Blume–Emery–Griffiths model on the square lattice, with J₁, J₃, K₁ and D

The infinite square lattice consists of the integer points (x, y), with metric R² = x² + y². Each site has a spin S = 0 or ±1, and H = Σ J SᵢSⱼ + Σ K Sᵢ²Sⱼ² + Σ D Sᵢ², counting each pair once, with couplings labelled by symmetry class.

class | R² | example | pairs per site
1 | 1 | (0,0) to (1,0) | 2
3 | 4 | (0,0) to (2,0) | 2

Bound the ground-state energy per site, E₀, for (J₁, J₃, K₁, D) = (−4, 2, 2, 1), (3, 1, 2, −1), (3, 2, 3, −1), (2, 1, 2, 4), (2, −1, 1, 1) and (5, 4, −1, −1).

With spatial averages Q = ⟨S²⟩, C = ⟨SᵢSⱼ⟩ and X = ⟨Sᵢ²Sⱼ²⟩, the energy per site is E = 2J₁C₁ + 2J₃C₃ + 2K₁X₁ + DQ. An inequality that holds in every state of a small cluster can be averaged over all the cluster's symmetry images. That makes it a linear constraint on these moments in any configuration, periodic or not. Below, a, b, c, … are the values on a cluster's sites, in order, and brackets give the classes of their pairs. Each step adds a constraint that the last optimum violates, and minimizes E again. The steps were picked from a wider search, with the final certificate known.

For (−4, 2, 2, 1), E = Q − 8C₁ + 4C₃ + 4X₁. Term by term, E ≥ −12 at the moments (Q, C₁, C₃, X₁) = (0, 1, −1, 0).
On the pair a (0,0), b (1,0) [in class 1], the integer N = a−b has ⟨N⟩ = 0 and ⟨N²⟩ = 2Q − 2C₁, so N(N−1) ≥ 0 gives L₁ = Q − C₁ ≥ 0. It was −1 at the last optimum; now linear programming gives E ≥ −11 at (1, 1, −1, 0).
On the sites of L₁, −ab + a²b² ≥ 0 in all 3² states, so L₂ = −C₁ + X₁ ≥ 0. It was −1; now E ≥ −7 at (1, 1, −1, 1).
On the straight row a (0,0), b (1,0), c (2,0) [ab, bc in class 1; ac in 3], (a−2b+c)(a−2b+c−1) ≥ 0 gives L₃ = 3Q − 4C₁ + C₃ ≥ 0. It was −2; now E ≥ −5 at (1, 1/2, −1, 1/2).
On the sites of L₁, −a² − b² + a²b² ≥ −1 in all 3² states, so L₄ = 1 − 2Q + X₁ ≥ 0. It was −1/2; now E ≥ −21/5 at (3/5, 1/5, −1, 1/5).
On (0,0), (2,0) [in class 3], a² + b² + 2ab ≥ 0 in all 3² states, so L₅ = Q + C₃ ≥ 0. It was −2/5; now E ≥ −10/3 at (2/3, 1/3, −2/3, 1/3).
On the sites of L₃, a² + c² − ab + 2ac − bc ≥ 0 in all 3³ states, so L₆ = Q − C₁ + C₃ ≥ 0. It was −1/3; now E ≥ −9/4 at (3/4, 1/2, −1/4, 1/2).
On the sites of L₃, a² + 2b² + c² − 2ab + 2ac − 2bc − a²b² − b²c² ≥ 0 in all 3³ states, so L₇ = 2Q − 2C₁ + C₃ − X₁ ≥ 0. It was −1/4; now E ≥ −2 at (2/3, 1/3, −1/3, 1/3).
The certificate is E + 2 = 3L₂ + 2L₄ + 3L₆ + L₇, in which no term is negative. From above, a search of periodic cells suggests S = −1 where x − y ≡ 0, 1 mod 6; S = +1 for 3, 4; otherwise S = 0 (6-site cell). Per cell SᵢSⱼ sums to 4 over 12 and −4 over 12 pairs, which matches the optimum, so E₀ = −2.
Relative to the ordering energy (a uniformly random configuration’s energy minus this one’s), 22/9 + 2 = 40/9, the gap went 225%, 203%, 113%, 68%, 50%, 30%, 5.6%, 0, and dropping one constraint reopens it to 19% (L₂), 23% (L₄), 14% (L₆) or 5.6% (L₇). For general couplings the multipliers are (4K₁ + D − 2J₁ − 4J₃)/3 on L₂, (2J₃ − 2J₁ − 2K₁ − 2D)/3 on L₄, (4J₁ + 8J₃ + 4K₁ + D)/3 on L₆ and (−4J₁ − 2J₃ − 4K₁ − D)/3 on L₇. Varying D alone, the proof holds for −8 ≤ D ≤ 4. Below −8 the structure is beaten by S = −1 where x − y ≡ 0, 1 mod 4; otherwise S = +1 (4-site cell), with moments (1, 0, −1, 1). Above 4 it is beaten by S = 0 everywhere, with moments (0, 0, 0, 0).

For (3, 1, 2, −1), E = −Q + 6C₁ + 2C₃ + 4X₁. With L₁ to L₇, E ≥ −15/2 at (1/2, −1, −1/2, 0).
On the sites of L₁, ab + a²b² ≥ 0 in all 3² states, so L₈ = C₁ + X₁ ≥ 0. It was −1; now E ≥ −5 at (1, −1, −1, 1).
On the sites of L₃, a² + c² + ab + 2ac + bc ≥ 0 in all 3³ states, so L₉ = Q + C₁ + C₃ ≥ 0. It was −1; now E ≥ −3 at (1, −1, 0, 1).
On the sites of L₃, a² + 2b² + c² + 2ab + 2ac + 2bc − a²b² − b²c² ≥ 0 in all 3³ states, so L₁₀ = 2Q + 2C₁ + C₃ − X₁ ≥ 0. It was −1; now E ≥ −2 at (2/3, −1/3, −1/3, 1/3).
The certificate is E + 2 = 2L₄ + 3L₈ + L₉ + L₁₀. Take S = −1 where x − y ≡ 0 mod 3; S = +1 for 2; otherwise S = 0 (3-site cell). Per cell SᵢSⱼ sums to −2 over 6 and −2 over 6 pairs, which matches the optimum, so E₀ = −2.
Relative to the ordering energy, 10/9 + 2 = 28/9, the gap went 177%, 96%, 32%, 0, and dropping one constraint reopens it to 32% (L₄), 80% (L₈), 6.4% (L₉) or 32% (L₁₀). For general couplings the multipliers are (2J₁ + 2J₃ − 2K₁ − 2D)/3 on L₄, (2J₁ − 4J₃ + 4K₁ + D)/3 on L₈, (8J₃ + 4K₁ + D − 4J₁)/3 on L₉ and (4J₁ − 2J₃ − 4K₁ − D)/3 on L₁₀. Varying J₃ alone, the proof holds for 5/8 ≤ J₃ ≤ 5/2. Below 5/8 the structure is beaten by S = −1 where x + y ≡ 0 mod 2; otherwise S = +1 (2-site √2×√2 cell), with moments (1, −1, 1, 1). Above 5/2 it is beaten by S = −1 where x − y ≡ 0 mod 4; S = +1 for 2; otherwise S = 0 (4-site cell), with moments (1/2, 0, −1/2, 0).

For (3, 2, 3, −1), E = −Q + 6C₁ + 4C₃ + 6X₁. With L₁ to L₁₀, E ≥ −5/2 at (1/2, 0, −1/2, 0).
The certificate is E + 5/2 = (3/4)L₂ + (5/2)L₄ + (11/4)L₈ + 4L₉. Take S = −1 where x − y ≡ 0 mod 4; S = +1 for 2; otherwise S = 0 (4-site cell). Per cell SᵢSⱼ sums to 0 over 8 and −4 over 8 pairs, which matches the optimum, so E₀ = −5/2.
Relative to the ordering energy, 2 + 5/2 = 9/2, dropping one constraint reopens the gap to 56% (L₄), 22% (L₈) or 11% (L₉). Dropping just L₂ costs nothing. As C₃ = −1/2 + (1/4)L₂ + (1/2)L₄ − (3/4)L₈ + L₉, any configuration within ε of E₀ has −1/2 − (3/11)ε ≤ C₃ ≤ −1/2 + (1/3)ε.

For (2, 1, 2, 4), E = 4Q + 4C₁ + 2C₃ + 4X₁. With L₁ to L₁₀, E ≥ 0 at (0, 0, 0, 0).
The certificate is E = 2L₈ + 2L₉ + 2Q + 2X₁. Take S = 0 everywhere. Per cell SᵢSⱼ sums to 0 over 2 and 0 over 2 pairs, which matches the optimum, so E₀ = 0.
For general couplings the multipliers are 2J₁ − 2J₃ on L₈, 2J₃ on L₉, D − 2J₃ on Q and 2J₃ + 2K₁ − 2J₁ on X₁. Varying J₃ alone, the proof holds for 0 ≤ J₃ ≤ 2. Above 2 the structure is beaten by S = −1 where x − y ≡ 0 mod 4; S = +1 for 2; otherwise S = 0 (4-site cell), with moments (1/2, 0, −1/2, 0).

For (2, −1, 1, 1), E = Q + 4C₁ − 2C₃ + 2X₁. With L₁ to L₁₀, E ≥ −3 at (1, −1, 1, 1).
The certificate is E + 3 = (5/2)L₈ + (1/2)L₁₀ + (1/2)(1 + C₁) + (5/2)(1 − C₃). Take S = −1 where x + y ≡ 0 mod 2; otherwise S = +1 (2-site √2×√2 cell). Per cell SᵢSⱼ sums to −4 over 4 and 4 over 4 pairs, which matches the optimum, so E₀ = −3.
Relative to the ordering energy, 14/9 + 3 = 41/9, dropping one constraint reopens the gap to 55% (L₈) or 22% (L₁₀). The simpler choice of S = 0 everywhere has moments (0, 0, 0, 0), so the certificate's nonzero terms are 1 + C₁ = 1 and 1 − C₃ = 1, and it lies (1/2)·1 + (5/2)·1 = 3 above the lower bound.

For (5, 4, −1, −1), E = −Q + 10C₁ + 8C₃ − 2X₁. With L₁ to L₁₀, E ≥ −11 at (1, 0, −1, 1).
The certificate is E + 11 = 6L₉ + 2L₁₀ + 11(1 − Q). Take S = −1 where x − y ≡ 0, 1 mod 4; otherwise S = +1 (4-site cell). Per cell SᵢSⱼ sums to 0 over 8 and −8 over 8 pairs, which matches the optimum, so E₀ = −11.
Relative to the ordering energy, −14/9 + 11 = 85/9, dropping one constraint reopens the gap to 21% (L₁₀). Dropping just L₉ costs nothing. The simpler choice of S = −1 where x − y ≡ 0 mod 3; S = +1 for 2; otherwise S = 0 (3-site cell) has moments (2/3, −1/3, −1/3, 1/3), so the certificate's nonzero term is 1 − Q = 1/3, and it lies 11·(1/3) = 11/3 above the lower bound.

The searches whose results were kept took 0.3 s.